Cutting carbazole into fragments: lower bounds in the Hubbard model

The molecule is C₁₂H₉N, with the SMILES c1ccc2c(c1)[nH]c1ccccc12. Its 13 heavy atoms, numbered in that order, have one π orbital each, and the 15 bonds are 1–2–3–4–5–6, 7–8–…–13, 1–6, 4–13, 5–7 and 8–13. The Hamiltonian is H = −t Σ hᵢⱼ + Σ εᵢnᵢ + U Σ nᵢ↑nᵢ↓, where hᵢⱼ = Σσ (c†ᵢσ cⱼσ + h.c.) hops along a bond. Here t = 1 and U = 4, so energies are in units of t. The site energy εᵢ is −3.5 on nitrogen 7, and 0 elsewhere.

We bound E₀, the lowest energy of this finite lattice model with 14 π electrons, using interacting pieces of at most six atoms.

Bounds are rounded outwards (lower ones down, upper ones up). Gaps and percentages come from the printed numbers.

From above, the best determinant found, which breaks spin symmetry with |n↑ − n↓| up to 0.76, gives −9.643 and a matrix-product state of bond dimension 200 gives E₀ ≤ −11.263, with a hopping energy of −14.4. For a lower bound, put xᵢ = nᵢ − 1 and qᵢ = xᵢ²/2. Since Σxᵢ = 1, the on-site terms equal 4Σqᵢ − 3.5x₇ − 1.5, and any multiple μ(Σxᵢ − 1) can be subtracted. If H is cut into pieces, E₀ is at least the sum of their lowest eigenvalues, each taken over all electron numbers N and spins S (Anderson's bound).

Start with the stars (an atom and its neighbours). Each term is shared equally among those of the 13 pieces that contain it. Here μ = 1.2, which leaves a constant of −0.3. Like pieces share a row.

piece | how many | N, S | energy ≥
−0.5(h₁₂ + h₂₃) + (4/3)(q₁ + q₂ + q₃) − 0.4(x₁ + x₂ + x₃) | 4 | 4, 0 | −0.817
−0.5(h₁₆ + h₅₆) + (4/3)(q₁ + q₆) + q₅ − 0.4(x₁ + x₆) − 0.3x₅ | 4 | 4, 0 | −0.853
−0.5(h₃₄ + h₄₅ + h₄,₁₃) + (4/3)q₃ + q₄ + q₅ + q₁₃ − 0.4x₃ − 0.3(x₄ + x₅ + x₁₃) | 2 | 5, 1/2 | −1.147
−0.5(h₄₅ + h₅₆ + h₅₇) + q₄ + q₅ + (4/3)(q₆ + q₇) − 0.3(x₄ + x₅) − 0.4x₆ − (47/30)x₇ | 2 | 5, 1/2 | −1.955
−0.5(h₅₇ + h₇₈) + q₅ + q₈ + (4/3)q₇ − 0.3(x₅ + x₈) − (47/30)x₇ | 1 | 4, 0 | −1.395

So E₀ ≥ −0.3 − 4×0.817 − 4×0.853 − 2×1.147 − 2×1.955 − 1.395 = −14.579. The pieces' ground states disagree: ⟨h₃₄⟩ is 0.84 in {3, 4, 5, 13} but 1.30 in {2, 3, 4} (the symmetry-averaged trial state has 0.97), and ⟨q₃⟩ is 0.075 in {3, 4, 5, 13} but 0.225 in {1, 2, 3} (the trial state has 0.113). Moving a little of a term to the piece where it contributes the higher energy raises the sum.

The next table tunes the shares, then adds a free-electron piece that spans the whole graph (its minimum is −Σ|one-electron levels|), and then lets overlapping pieces trade terms Sᵢ·Sⱼ, xᵢxⱼ and longer hops that cancel in the sum. Each entry has its own tuned μ.

pieces | how many | atoms in each | equal | tuned | free piece | trades | gap/hopping energy | seconds
bonds | 15 | 2 | −21.03 | −20.64 | −17.14 | −17.14 | 41% | 1.6
stars | 13 | 3–4 | −14.38 | −13.08 | −13.06 | −12.90 | 11% | 3.3
connected triples | 21 | 3 | −15.46 | −14.15 | −13.91 | −13.79 | 18% | 3.2
pentagons and hexagons | 3 | 5–6 | −12.88 | −12.67 | −12.57 | −12.53 | 8.8% | 5.4
connected sets of four | 34 | 4 | −15.02 | −12.73 | −12.73 | −12.33 | 7.4% | 22
bonds with all their neighbours | 15 | 4–6 | −14.05 | −12.41 | −12.41 | −12.06 | 5.5% | 27

For the bonds with all their neighbours, the three steps remove 59%, 0% and 13% of the equal shares' gap. The connected sets of four end above the pentagons and hexagons, although the latter have up to six atoms.

Here is a whole certificate on the bonds with all their neighbours, with the shares from the column “tuned” rounded. Here μ = 0.32, which leaves a constant of −1.18. Copies are images under the symmetry (1↔10, 2↔11, 3↔12, 4↔13, 5↔8, 6↔9). A piece's slack is its mean in the symmetry-averaged trial state less its bound.

piece | copies | N, S | energy ≥ | slack
−0.28h₁₂ − 0.49h₂₃ − 0.18h₃₄ + 0.34q₁ + 1.77q₂ + 1.64q₃ − 0.04q₄ − 0.05(x₁ + x₂ + x₄) − 0.07x₃ | 2 | 5, 1/2 | −0.660 | 0.074
−0.51h₁₂ − 0.26h₁₆ − 0.3h₂₃ + 1.81q₁ + 1.88q₂ + 0.32q₃ + 0.18q₆ − 0.16x₁ − 0.14x₂ − 0.15(x₃ + x₆) | 2 | 5, 1/2 | −0.744 | 0.075
−0.21h₁₂ − 0.45h₁₆ − 0.22h₅₆ + 1.53q₁ + 0.18q₂ + 0.11q₅ + 1.61q₆ − 0.12x₁ − 0.09(x₂ + x₅) − 0.16x₆ | 2 | 4, 0 | −0.611 | 0.070
−0.29h₁₆ − 0.11h₄₅ − 0.42h₅₆ − 0.17h₅₇ + 0.32q₁ + 0.06q₄ + 1.09q₅ + 1.81q₆ + 0.33q₇ + 0.01x₁ + 0.04x₄ − 0.02x₅ − 0.06x₆ − 0.23x₇ | 2 | 6, 0 | −0.688 | 0.080
−0.21h₂₃ − 0.48h₃₄ − 0.27h₄₅ − 0.24h₄,₁₃ + 0.17q₂ + 1.73q₃ + 1.82q₄ + 0.15q₅ + 0.09q₁₃ − 0.04x₂ − 0.09x₃ − 0.15x₄ − 0.03(x₅ + x₁₃) | 2 | 5, 1/2 | −0.762 | 0.109
−0.32h₃₄ − 0.47h₄₅ − 0.24h₄,₁₃ − 0.18h₅₆ − 0.2h₅₇ + 0.3q₃ + 1.96q₄ + 1.42q₅ + 0.25q₆ + 0.34q₇ + 0.01q₁₃ − 0.01(x₃ + x₅) − 0.12x₄ + 0.06x₆ − 0.22x₇ | 2 | 6, 0 | −0.891 | 0.111
−0.02(h₃₄ + h₁₂,₁₃) − 0.01(h₄₅ + h₈,₁₃) − 0.04h₄,₁₃ + 0.01(q₃ + q₁₂) + 0.1(q₄ + q₁₃) − 0.01(x₄ + x₁₃) | 1 | 6, 0 | −0.076 | 0.018
−0.14h₄₅ − 0.18h₅₆ − 0.39h₅₇ − 0.24h₇₈ + 1.22q₅ + 0.15q₆ + 1.33q₇ + 0.01q₈ − 0.11x₅ − 0.01x₆ − 1.46x₇ − 0.06x₈ | 2 | 5, 1/2 | −1.232 | 0.056

So E₀ ≥ −1.18 − 2×0.660 − 2×0.744 − 2×0.611 − 2×0.688 − 2×0.762 − 2×0.891 − 0.076 − 2×1.232 = −12.432. The slacks of all copies add up to 1.168, which is this certificate's gap up to rounding, and 19% of that lies in the piece on {3, 4, 5, 6, 7, 13} and its image. The best entry in the table of all the cuts gives −12.06 ≤ E₀ ≤ −11.263.